Certified correlations of the spin-2 Heisenberg chain

Each site n ∈ ℤ has a spin Sₙ of length 2 (ħ = 1), and

H = Σₙ Sₙ·Sₙ₊₁.

Bound the mean of O = (Sₙ·Sₙ₊₁)², averaged over n, in every ground state, and then other correlations.

Bounds are rounded outwards (lower ones down, upper ones up). Widths come from the printed bounds.

The spectrum of O runs from 0 to 36. A matrix-product state of bond dimension χ = 48 has energy at most U = −4.7609 per site. A ground state of H is a trial state for H + tΣₙO, so if that operator's energy is at least L(t), then t⟨O⟩ ≥ L(t) − U.

For t = 0.25, that operator is the sum of the translates of

K = S₁·S₂ + 0.25 (S₁·S₂)².

The lowest sectors of K begin at 1.25 for total spin 1, −0.75 for 2 and 0 for 3. So ⟨O⟩ ≥ (−0.75 + 4.7609)/0.25 ≥ 16.043.

For t = −2, take

K = 0.5 S₁·S₂ + 0.5 S₂·S₃ − (S₁·S₂)² − (S₂·S₃)².

The lowest sectors of K begin at −39.930 for total spin 1, −58.65403 for 2 and −39.650 for 3. So ⟨O⟩ ≤ (−58.655 + 4.7609)/(−2) ≤ 26.948.

Averaged over translations, any state's density matrix on S₁…S₅ has equal marginals on its first and last four spins. Minimizing the energy over all such matrices, at round values of t picked with hindsight from the optimization below, gives:

t | L(t) | ⟨O⟩
−1 | −30.455 | ≤ 25.695
−0.5 | −17.600 | ≤ 25.679
−0.2 | −9.9300 | ≤ 25.846
0.05 | −3.6073 | ≥ 23.072
0.1 | −2.3725 | ≥ 23.884
0.2 | −0.8787 | ≥ 19.411

With t optimized for each side, and shown rounded, the interval closes as follows. Each row rests on separate certificates, which are not printed. At infinite t, H drops out, which leaves a bound on O alone, such as an end of its spectrum. Widths are fractions of the operator's spectral range.

cluster | L(0) | best t (lower, upper) | ⟨O⟩ | width | time
S₁S₂ | −6.00001 | 0.125, −∞ | 23.087 to 36 | 36% | 0.05 s
S₁S₂S₃ | −5.00001 | 0.11317, −1.758 | 23.837 to 26.946 | 8.6% | 0.08 s
S₁…S₄ | −5.00001 | 0.114, −1.758 | 23.847 to 26.946 | 8.6% | 0.2 s
S₁…S₅ | −4.861 | 0.106, −0.597 | 23.895 to 25.674 | 4.9% | 1 s

Without any U, S₁…S₅ allows 3.714 to 25.906; with U = −3.99999 (χ = 1), 17.448 to 25.906; with U = −4.596 (χ = 2), 22.422 to 25.836; with U = −4.715 (χ = 4), 23.472 to 25.738.

The same method bounds other means. The last two columns, from the density matrix that gives L(0) and from the trial state, are uncertified.

operator | spectral range | proved on S₁…S₅ | width | at L(0) | trial state
(Sₙ·Sₙ₊₁)² | 36 | 23.895 to 25.674 | 4.9% | 25.164 | 24.381
Sₙ·Sₙ₊₂ | 10 | 3.119 to 3.977 | 8.6% | 3.705 | 3.468
Sₙ·Sₙ₊₃ | 10 | −4.432 to −2.603 | 18% | −3.689 | −3.076